The terms of spin 7/2 of g⁹ with Coulomb repulsion on a sphere: a test of Hund's first rule by pair counting

Nine electrons occupy the 18 states of one l = 4 shell, without spin–orbit coupling. With n_λ the number of pairs of orbital angular momentum λ,
H = 100 n₀ + 17 n₁ + 20 n₂ − 7 n₃ − n₄ − 17 n₅ − 6 n₆ − 18 n₇ + 20 n₈,
scaled and rounded from Coulomb repulsion on a sphere's surface, less its monopole part. Bound E, the lowest of the eight terms of spin 7/2, and compare it with the term that Hund's rules pick.

Bounds are rounded outwards (lower ones down, upper ones up), and the certificate's collected terms down. Gaps and percentages come from the printed numbers.

Hund's term ¹⁰S occurs once and contains the determinant with m = 4, …, −4 up. That has n₁ = 3, n₃ = 7, n₅ = 11 and n₇ = 15, so E(¹⁰S) = −455. Likewise m = 4, 3, 2, 1, 0, −1, −2, −3 up and m = 4 down is a ⁸L state with n₁ = 12/5, n₂ = 3/11, n₃ ≈ 6.02, n₄ ≈ 0.902, n₅ = 380/39, n₆ = 79/55, n₇ ≈ 13.33 and n₈ ≈ 1.89, so, from the unrounded numbers, E ≤ −373.2.

Minimizing ⟨H⟩ over mean n_λ ≥ 0, under conditions that every state obeys, bounds E from below. Of the 36 pairs, spin 7/2 makes Y = n₁ + n₃ + n₅ + n₇ = S(S + 1)/2 + 3·9·7/8 = 63/2 triplets. So E ≥ −594.0, at n₆ = 9/2 and n₇ = 63/2. The squares of the charge and spin multipoles of rank k ≤ 8 can't be negative: G_k = 9 + 2 Σ R_k n_λ ≥ 0 and G′_k = 27 + 2 (Σ_(λ odd) − 3 Σ_(λ even)) R_k n_λ ≥ 0, with the 6j symbol R_k = 9(−1)^λ{4 4 λ; 4 4 k}. With v particles unpaired (the seniority), the quasi-spin Casimir gives n₀ = (9 − v)(11 − v)/36. The levels divide into 4 with v = 7 and 4 with v = 9, so n₀ ≤ 2/9.

Each step imposes the violated condition that raises the bound most. Only the closest runners-up are named, and bounds come from the unrounded minima.
1. G₂ = 9 + (1540 n₀ + 1309 n₁ + 883 n₂ + 334 n₃ − 230 n₄ − 665 n₅ − 791 n₆ − 392 n₇ + 784 n₈)/770 is −11.7 there. Imposing G₂ ≥ 0 gives E ≥ −473.8, at n₃ ≈ 8.89, n₄ = 9/2 and n₇ ≈ 22.61. In its place, G₃ (which was −24) would give −579.3, G₄ (which was −12) would give −584.9 and G′₄ (which was −7.4) would give −588.6.
2. G₄ = 9 + (2002 n₀ + 1001 n₁ − 299 n₂ − 949 n₃ − 467 n₄ + 581 n₅ + 721 n₆ − 784 n₇ + 196 n₈)/1001 is −19.2 there. Imposing G₄ ≥ 0 gives E ≥ −400.9, at n₃ = 182/11, n₅ = 289/26, n₆ = 9/2 and n₇ ≈ 3.84. In its place, G₃ (which was −5.3) would give −461.4 and G′₃ (which was −4.4) would give −470.7.
3. G₁ = 9 − (20 n₀ + 19 n₁ + 17 n₂ + 14 n₃ + 10 n₄ + 5 n₅ − n₆ − 8 n₇ − 16 n₈)/10 is −16.2 there. Imposing G₁ ≥ 0 gives E ≥ −399.1, at n₁ = 27/10, n₃ = 469/55, n₅ = 86/13, n₆ = 9/2 and n₇ ≈ 13.66. In its place, G₇ (which was −11) would give −399.2.
4. G₃ = 9 − (770 n₀ + 539 n₁ + 167 n₂ − 191 n₃ − 365 n₄ − 245 n₅ + 119 n₆ + 392 n₇ − 196 n₈)/385 is −1.64 there. Imposing G₃ ≥ 0 gives E ≥ −398.5, at n₁ = 12/5, n₃ = 483/55, n₅ = 93/13, n₆ = 21/5, n₇ ≈ 13.16 and n₈ = 3/10.
5. G₇ = 9 − (1430 n₀ − 572 n₁ − 364 n₂ + 728 n₃ − 560 n₄ + 260 n₅ − 76 n₆ + 13 n₇ − n₈)/715 is −0.415 there. Imposing G₇ ≥ 0 gives E ≥ −398.4, at n₁ = 123/50, n₃ = 427/50, n₄ ≈ 0.220, n₅ = 94/13, n₆ ≈ 4.00, n₇ = 345/26 and n₈ ≈ 0.282.
Now all 17 hold. For a certificate, subtract the conditions with rounded multipliers, collect terms, and give all 36 pairs the lowest coefficient:
H ≥ H − 13.16 G₂ − 4.116 G₄ − 0.5513 G₁ − 0.5362 G₃ − 0.333 G₇ + 12.6 (Y − 63/2)
≥ −565.169 + 68.289 n₀ + 4.643 n₁ + 7.138 n₂ + 4.638 n₃ + 4.633 n₄ + 4.631 n₅ + 4.629 n₆ + 4.634 n₇ + 4.639 n₈
≥ −565.169 + 36·4.629 ≥ −398.6. The unrounded certificate, which isn't printed, proves the stronger −398.4.

The best S = 7/2 vector in 9 determinants, with n_λ ≈ 0, 2.95, 0.24, 6.39, 1.15, 9.25, 2.19, 12.91, 0.93, gives E ≤ −375.1. Its excess of 23.5 over −398.6 comes from the certificate's terms (multiplier times value in the unrounded state), led by 13.16·0.853 for G₂ (48%), 4.116·2.30 for G₄ (40%), 0.5362·1.57 for G₃ (4%), 0.333·2.51 for G₇ (4%) and 2.509·0.237 for n₂ (3%). The linear program (3 ms) leaves a gap of 29% of 79.9, that vector's distance to ¹⁰S. For O cubic in the fermion operators, O†O + OO† ≥ 0 has no three-body part. These T1 and T2 conditions (0.2 s) raise the bound to −385.9 (gap 14%).
So 69.1 ≤ E − E(¹⁰S) ≤ 79.9, with the lower bound from the run with T1 and T2, whose own certificate isn't printed. The terms of spin 7/2 obey Hund's first rule, as is proved from step 2 on.

Lower and upper bounds on the lowest term of each spin, measured from ¹⁰S:
S | how many | linear program | + T1, T2 | at most
9/2 | 1 | 0.0 | 0.0 | 0.0
7/2 | 8 | 56.6 | 69.1 | 79.9
5/2 | 95 | 101.0 | 122.9 | 138.2
3/2 | 396 | 133.4 | 161.4 | 176.3
1/2 | 570 | 152.8 | 184.4 | 199.7
The ground state has S = 9/2, and a change of spin costs at least 69.1.